The fourth ⁴Pᵉ level of Fe²³⁺, by projecting the repulsion

Fe²³⁺ has three electrons around a clamped point nucleus of charge Z = 26. In the continuum, H = Σᵢ(pᵢ²/2 − 26/rᵢ) + Σᵢ<ⱼ 1/rᵢⱼ hartree. The sector ⁴Pᵉ has spin 3/2, L = 1 and even parity, with multiplets at E₁ ≤ E₂ ≤ …. Enclose E₄.

Bounds and ranges are rounded outwards (lower ends down, upper ends up), with the blocks' levels rounded down. The shares kept and each step's gap come from the printed numbers.

Without repulsion the orbitals lie at −338/n², and ⁴Pᵉ begins with 1s2p² at −507; 1s2p3p at −460.056; 1s2p4p at −443.625; 1s2p5p at −436.02; 1s2p6p at −431.889. So E₄ ≥ −436.02. As Z → ∞ the fourth level becomes 1s2p5p. The hydrogenic Slater integrals of 1s2p5p, in units of Z, are F⁰ = 59/243, G¹ = 112/2187 for 1s2p; F⁰ = 0.03949, G¹ = 0.002787 for 1s5p; F⁰ = 0.03648, F² = 0.004795, G⁰ = 0.001446, G² = 0.001906 for 2p5p.

For a projector P on pair functions, Cauchy–Schwarz gives 1/r₁₂ ≥ P(P r₁₂ P)⁻¹P (Bazley). With a single function this replaces ⟨1/r₁₂⟩ by 1/⟨r₁₂⟩. At Z = 26 the three pairs of 1s2p5p ⁴Pᵉ are:
pair | number | ⟨1/r₁₂⟩ | ⟨r₁₂⟩ | share kept
1s2p ³P° | 1 | F⁰ − G¹/3 = 5.869 | 0.2070 | 82%
1s5p ³P° | 1 | F⁰ − G¹/3 = 1.003 | 1.406 | 71%
2p5p ³Pᵉ | 1 | F⁰ − F²/5 + G⁰ − G²/5 = 0.9512 | 1.420 | 74%
Summed over pairs, that keeps 6.25 of a repulsion of 7.82.

Let P cover all pairs from 1s, 2p–5p, so that an electron outside this set feels no repulsion. Lower all omitted orbitals of each l to the first of them, written for instance ≥6p (Fox). This comparison Hamiltonian splits into blocks. The inner block, with all three in the set, has ten states, starting at −493.032, −450.489, −436.001 and −429.362. The others have infinitely degenerate levels. Here are the lowest few, one for each symmetry of the core, which is named by its largest component:
1s2p ³P° + ≥6p: −417.397 − 338/36 ≥ −426.786
1s + ≥3d, ≥3d: −338.000 − 338/9 − 338/9 ≥ −413.112
No such block undercuts −429.362, so E₄ ≥ −429.362.

Next we add hydrogenic shells or compact orbitals r^(l+j) exp(−20.8r), j = 0, 1, …, whose one-electron levels are also replaced by lower bounds. Compact (1,1) means one s and one p in all. At each step E₄ lies above the lesser of the two block columns, and below full CI in the same orbitals, all verified in interval arithmetic. Gaps are relative to 7.686, the best CI energy's rise above −436.02, and times leave out the integrals and the other moves.
step | added | states | inner block's fourth level | lowest other block | CI | gap | seconds | other moves tried, and their gaps
1 | 1s, 2p–5p | 10 | −429.362 | ³P° + ≥6p at −426.786 | −428.054 | 17% | 0.04 | –
2 | compact (1,1) | 30 | −428.803 | ³P° + ≥6p at −426.304 | −428.102 | 9.1% | 0.02 | 6p: 14%
3 | compact (2,2,1) | 103 | −428.588 | ³P° + ≥6p at −426.164 | −428.156 | 5.6% | 0.03 | 6p: 6.0%
4 | 6p | 137 | −428.507 | ³P° + ≥7p at −423.672 | −428.283 | 2.9% | 0.03 | compact (3,3,2,1): 3.9%; 3d: 5.6%
5 | compact (3,3,2,1) | 330 | −428.431 | ³P° + ≥7p at −423.642 | −428.301 | 1.7% | 0.1 | 7p: 2.3%; 3d: 2.8%
6 | compact (5,4,3,2) | 714 | −428.393 | ³P° + ≥7p at −423.627 | −428.314 | 1.0% | 0.1 | 7p: 1.3%; 3d: 1.7%
7 | compact (7,6,5,4,3) | 2536 | −428.360 | ³P° + ≥7p at −423.615 | −428.328 | 0.42% | 0.3 | 7p: 0.75%; 3d: 0.99%
8 | 7p | 2811 | −428.357 | ³P° + ≥8p at −421.999 | −428.332 | 0.33% | 0.3 | 3d: 0.40%
9 | 8p | 3104 | −428.356 | ³P° + ≥9p at −420.890 | −428.334 | 0.29% | 0.4 | 3d: 0.30%
10 | 3d | 3550 | −428.354 | ³P° + ≥9p at −420.889 | −428.334 | 0.26% | 0.4 | 9p: 0.27%
11 | 4d | 4029 | −428.353 | ³P° + ≥9p at −420.889 | −428.334 | 0.25% | 0.4 | 9p: 0.25%
12 | 9p | 4410 | −428.352 | ³P° + ≥10p at −420.096 | −428.334 | 0.23% | 0.5 | –
Thus −428.352 ≤ E₄ ≤ −428.334, from step 12.

These diagnostics are uncertified, and use unrounded values. The last CI state's repulsion of 7.55 comes mainly from the pair symmetries below. The fourth column is the share that the projection misses in each step's own CI state. The last is how far the fourth inner level, whichever state that then is, falls if this symmetry's repulsion is dropped.
symmetry | pairs | repulsion | missed at steps 1–12 | fall
³P° | 2.00 | 6.66 | 15%, 4.1%, 1.6%, 1.3%, 0.68%, 0.41%, 0.19%, 0.19%, 0.19%, 0.18%, 0.18%, 0.18% | 6.73
³Pᵉ | 1.00 | 0.890 | 25%, 10%, 5.7%, 3.1%, 1.5%, 0.90%, 0.48%, 0.46%, 0.45%, 0.32%, 0.22%, 0.21% | 0.900
In all 0.014 is missed, 86% of it in ³P° pairs, against a last gap of 0.018. Traces aside, the CI state (in brackets, the inner block's) has 1.000 (1.000) s and 2.000 (2.000) p electrons, and in unscreened orbitals it includes 94.6% (94.6%) 1s2p5p, 3.1% (3.0%) 1s2p6p, 1.3% (1.3%) 1s2p4p and 0.36% (0.35%) 1s2p7p.

A core with L = 0 and even parity can't couple with a free electron to Pᵉ. The ⁴Pᵉ continuum starts at the lowest ³P° level of Fe²⁴⁺, which a separate calculation puts in [−416.706, −416.704]. So E₄ is bound by 11.628 to 11.648 hartree (316.41 to 316.96 eV). Step 12's other eigenvalues put E₁ in [−491.341, −491.310], E₂ in [−449.221, −449.203] and E₃ in [−434.937, −434.921]. With the inner block's next level in place of its fourth, the lower bound on E₅ first clears −428.334 at step 1, with −426.786, and reaches −424.787 at step 12, which proves E₅ − E₄ ≥ 3.547.

Beyond first order, Δ = E₄ + (129/200)Z² − 0.30087Z lies in [−0.155, −0.136]. Projection and CI at other charges give:
Si¹¹⁺, Z = 14 (1s, 2p–10p, 3d + 25 compact): E₄ in [−122.3555, −122.3467], Δ in [−0.1477, −0.1388]
Ar¹⁵⁺, Z = 18 (1s, 2p–9p, 3d–4d + 25 compact): E₄ in [−203.715, −203.702], Δ in [−0.151, −0.137]